Order of two Bloch levels at L in a face-centred cubic lattice with space group Fd3̄m

A particle in the infinite continuum has H = −∇² + V, with

V = 1.5 C₁ − 0.4 C₂ + 0.3 C₃
C₁ = sin(x + y) sin z + cos(x − y) cos z
C₂ = cos(2x + 2y) − cos(2x − 2y) + cyclic
C₃ = cos(3x + y + z) + cos(3x + y − z) + cos(3x − y + z) − cos(3x − y − z) + cyclic

Lengths are in units of a/2π and energies of (2πħ/a)²/2m, for a cube of side a. Reciprocal vectors G = (h, j, l) have integer entries that are all even or all odd, and |G|² = h² + j² + l².

At Bloch vector k = (1/2, 1/2, 1/2), sector A is even under (x, y, z) → (z, y, x) and (−x, −z, −y). Sector B is even under (z, y, x), and odd under (−x, −z, −y). Bound their lowest levels, E_A and E_B, and Δ = E_B − E_A. “+ cyclic” adds the two images, under x → y → z → x, of all the terms before it in its sum.

Bounds are rounded outwards (lower ones down, upper ones up), and each term in a sum's upper bound is rounded up. Percentages, and bounds on Δ for this V, come from the printed numbers.

Term by term V ≥ −(1.5×2 + 0.4×6 + 0.3×12) = −9, and subdividing the cell proves V ≥ v = −3.31.

Sector A has symmetrized waves of kinetic energy 0.75, 2.75, 4.75, …, of which eleven are needed.

function | kinetic energy t | mean square
f₁ = cos(x/2 + y/2 + z/2) | 0.75 | 1/2
f₂ = cos(3x/2 − y/2 − z/2) + cyclic | 2.75 | 3/2
f₃ = cos(3x/2 + 3y/2 − z/2) + cyclic | 4.75 | 3/2
f₄ = cos(5x/2 + y/2 + z/2) + cyclic | 6.75 | 3/2
f₅ = cos(3x/2 + 3y/2 + 3z/2) | 6.75 | 1/2
f₆ = cos(5x/2 − 3y/2 + z/2) + cos(5x/2 + y/2 − 3z/2) + cyclic | 8.75 | 3
f₇ = cos(5x/2 − 3y/2 − 3z/2) + cyclic | 10.75 | 3/2
f₈ = cos(7x/2 − y/2 − z/2) + cyclic | 12.75 | 3/2
f₉ = cos(5x/2 + 5y/2 + z/2) + cyclic | 12.75 | 3/2
f₁₀ = cos(7x/2 + 3y/2 − z/2) + cos(7x/2 − y/2 + 3z/2) + cyclic | 14.75 | 3
f₁₁ = cos(7x/2 + 3y/2 + 3z/2) + cyclic | 16.75 | 3/2

C₁f₁ = −(1/4) f₁ + (1/4) f₂ + (1/4) f₃ − (1/4) f₅
C₂f₁ = (1/2) f₃ − (1/2) f₆ + (1/2) f₉
C₃f₁ = (1/2) f₄ + (1/2) f₆ − (1/2) f₇ − (1/2) f₈ + (1/2) f₁₀ + (1/2) f₁₁
Vf₁ = −0.375 f₁ + 0.375 f₂ + 0.175 f₃ + 0.15 f₄ − 0.375 f₅ + 0.35 f₆ − 0.15 f₇ − 0.15 f₈ − 0.2 f₉ + 0.15 f₁₀ + 0.15 f₁₁

So f₁ has energy θ = 0.75 − 0.375 = 0.375, and squared couplings (after normalization) w₂ = 0.375²×3 = 0.421875, w₃ = 0.175²×3 = 0.091875, w₄ = 0.15²×3 = 0.0675, w₅ = 0.375² = 0.140625, w₆ = 0.35²×6 = 0.735, w₇ = 0.15²×3 = 0.0675, w₈ = 0.15²×3 = 0.0675, w₉ = 0.2²×3 = 0.12, w₁₀ = 0.15²×6 = 0.135 and w₁₁ = 0.15²×3 = 0.0675. W = V − v is nonnegative with mean 2.935 in f₁, so Cauchy–Schwarz gives W ≥ |Wf₁⟩⟨Wf₁|/⟨f₁, Wf₁⟩ (Aronszajn). This rank-one term lifts the lowest level of −∇² + v from −2.56 to at least E, for any E between that and the next level, −0.56, at which Σ w/(t + v − E) ≤ 2.935²/(E + 2.56) − 2.935. At E = −0.81 the left side is 0.421875/0.25 + 0.091875/2.25 + 0.208125/4.25 + 0.735/6.25 + 0.0675/8.25 + 0.1875/10.25 + 0.135/12.25 + 0.0675/14.25 ≤ 1.688 + 0.041 + 0.049 + 0.118 + 0.009 + 0.019 + 0.012 + 0.005 = 1.941 and the right is at least 1.987, so E_A ≥ −0.81. V averages 1 in f₂, so f₁ + u f₂ has energy (0.375 + 2.25 u + 11.25 u²)/(1 + 3 u²), and u = −0.11 gives E_A ≤ 0.26.

Sector B starts at t = 0.75, 2.75, 4.75, …, of which eleven are needed.

function | t | mean square
g₁ = sin(x/2 + y/2 + z/2) | 0.75 | 1/2
g₂ = sin(3x/2 − y/2 − z/2) + cyclic | 2.75 | 3/2
g₃ = sin(3x/2 + 3y/2 − z/2) + cyclic | 4.75 | 3/2
g₄ = sin(5x/2 + y/2 + z/2) + cyclic | 6.75 | 3/2
g₅ = sin(3x/2 + 3y/2 + 3z/2) | 6.75 | 1/2
g₆ = sin(5x/2 − 3y/2 + z/2) + sin(5x/2 + y/2 − 3z/2) + cyclic | 8.75 | 3
g₇ = sin(5x/2 − 3y/2 − 3z/2) + cyclic | 10.75 | 3/2
g₈ = sin(7x/2 − y/2 − z/2) + cyclic | 12.75 | 3/2
g₉ = sin(5x/2 + 5y/2 + z/2) + cyclic | 12.75 | 3/2
g₁₀ = sin(7x/2 + 3y/2 − z/2) + sin(7x/2 − y/2 + 3z/2) + cyclic | 14.75 | 3
g₁₁ = sin(7x/2 + 3y/2 + 3z/2) + cyclic | 16.75 | 3/2

C₁g₁ = (1/4) g₁ + (1/4) g₂ + (1/4) g₃ − (1/4) g₅
C₂g₁ = −(1/2) g₃ − (1/2) g₆ + (1/2) g₉
C₃g₁ = −(1/2) g₄ − (1/2) g₆ + (1/2) g₇ − (1/2) g₈ + (1/2) g₁₀ + (1/2) g₁₁
Vg₁ = 0.375 g₁ + 0.375 g₂ + 0.575 g₃ − 0.15 g₄ − 0.375 g₅ + 0.05 g₆ + 0.15 g₇ − 0.15 g₈ − 0.2 g₉ + 0.15 g₁₀ + 0.15 g₁₁

Here θ = 0.75 + 0.375 = 1.125, and w₂ = 0.375²×3 = 0.421875, w₃ = 0.575²×3 = 0.991875, w₄ = 0.15²×3 = 0.0675, w₅ = 0.375² = 0.140625, w₆ = 0.05²×6 = 0.015, w₇ = 0.15²×3 = 0.0675, w₈ = 0.15²×3 = 0.0675, w₉ = 0.2²×3 = 0.12, w₁₀ = 0.15²×6 = 0.135 and w₁₁ = 0.15²×3 = 0.0675. Now W has mean 3.685, and E = −0.7 lies between −2.56 and −0.56. The sum is 0.421875/0.14 + 0.991875/2.14 + 0.208125/4.14 + 0.015/6.14 + 0.0675/8.14 + 0.1875/10.14 + 0.135/12.14 + 0.0675/14.14 ≤ 3.014 + 0.464 + 0.051 + 0.003 + 0.009 + 0.019 + 0.012 + 0.005 = 3.577, against 3.685²/1.86 − 3.685 ≥ 3.615, so E_B ≥ −0.7. V averages 0.1 in g₃, so g₁ + u g₃ has energy (1.125 + 3.45 u + 14.55 u²)/(1 + 3 u²), and u = −0.14 gives E_B ≤ 0.88.

So far −0.96 ≤ Δ ≤ 1.69, which leaves the order open. Now let P project on a sector's n functions of least kinetic energy, listed above or not. Ritz's upper bound ignores the rest. Schur's lower bound keeps the couplings to them, but lowers V to −3.31 among them. Aronszajn's lowers W = V + 3.31 ≥ 0 to WP(PWP)⁻¹PW, and also bounds the second level, which Temple's inequality needs.

sector | n | Ritz (upper) | Schur | Aronszajn | Temple | (upper − best lower)/splitting | time
A | 1 | 0.38 | −0.95 | −0.81 | −28.47 | 231% | 5 ms
A | 3 | 0.24 | −0.01 | 0.01 | −0.29 | 45% | 5 ms
A | 7 | 0.110 | 0.061 | 0.063 | −0.032 | 9.1% | 6 ms
A | 16 | 0.07328 | 0.07268 | 0.07269 | 0.06894 | 0.11% | 6 ms
A | 39 | 0.0727634 | 0.0727536 | 0.0727537 | 0.0726478 | 0.0019% | 13 ms
B | 1 | 1.13 | −0.86 | −0.70 | no bound | 356% | 6 ms
B | 3 | 0.68 | 0.51 | 0.53 | 0.08 | 29% | 5 ms
B | 7 | 0.635 | 0.574 | 0.576 | 0.288 | 11% | 5 ms
B | 16 | 0.58777 | 0.58703 | 0.58704 | 0.57880 | 0.14% | 6 ms
B | 39 | 0.587133 | 0.587112 | 0.587113 | 0.586708 | 0.0039% | 9 ms
B | 86 | 0.58711432 | 0.58711430 | 0.58711430 | 0.58711391 | 3.9×10⁻⁶% | 20 ms

Hence 0.51435090 ≤ Δ ≤ 0.51436062, and A is lower. Among all the levels at this k (uncertified), E_A is band 1 and E_B is band 2.

First-order perturbation theory gives Δ = 0.75. Second order gives 0.375 − 0.421875/2 − 0.091875/4 − 0.208125/6 − 0.735/8 − 0.0675/10 − 0.1875/12 − 0.135/14 − 0.0675/16 ≈ −0.0217 for A, which is provably too low, by about 18% of |Δ|. For B it gives 1.125 − 0.421875/2 − 0.991875/4 − 0.208125/6 − 0.015/8 − 0.0675/10 − 0.1875/12 − 0.135/14 − 0.0675/16 ≈ 0.5933, which is provably too high, by about 1.2% of |Δ|.

By Hellmann–Feynman, ⟨C⟩ is a level's slope in that term's amplitude. The means in the converged states are uncertified, and the last column is proved.

term | mean in f₁ | in state A | in g₁ | in state B | Δ without the term
C₁ | −1/4 | −0.46 | 1/4 | −0.26 | [0.0629, 0.0630]
C₂ | 0 | 0.13 | 0 | 0.30 | [0.580, 0.581]
C₃ | 0 | −0.57 | 0 | −0.51 | [0.495, 0.496]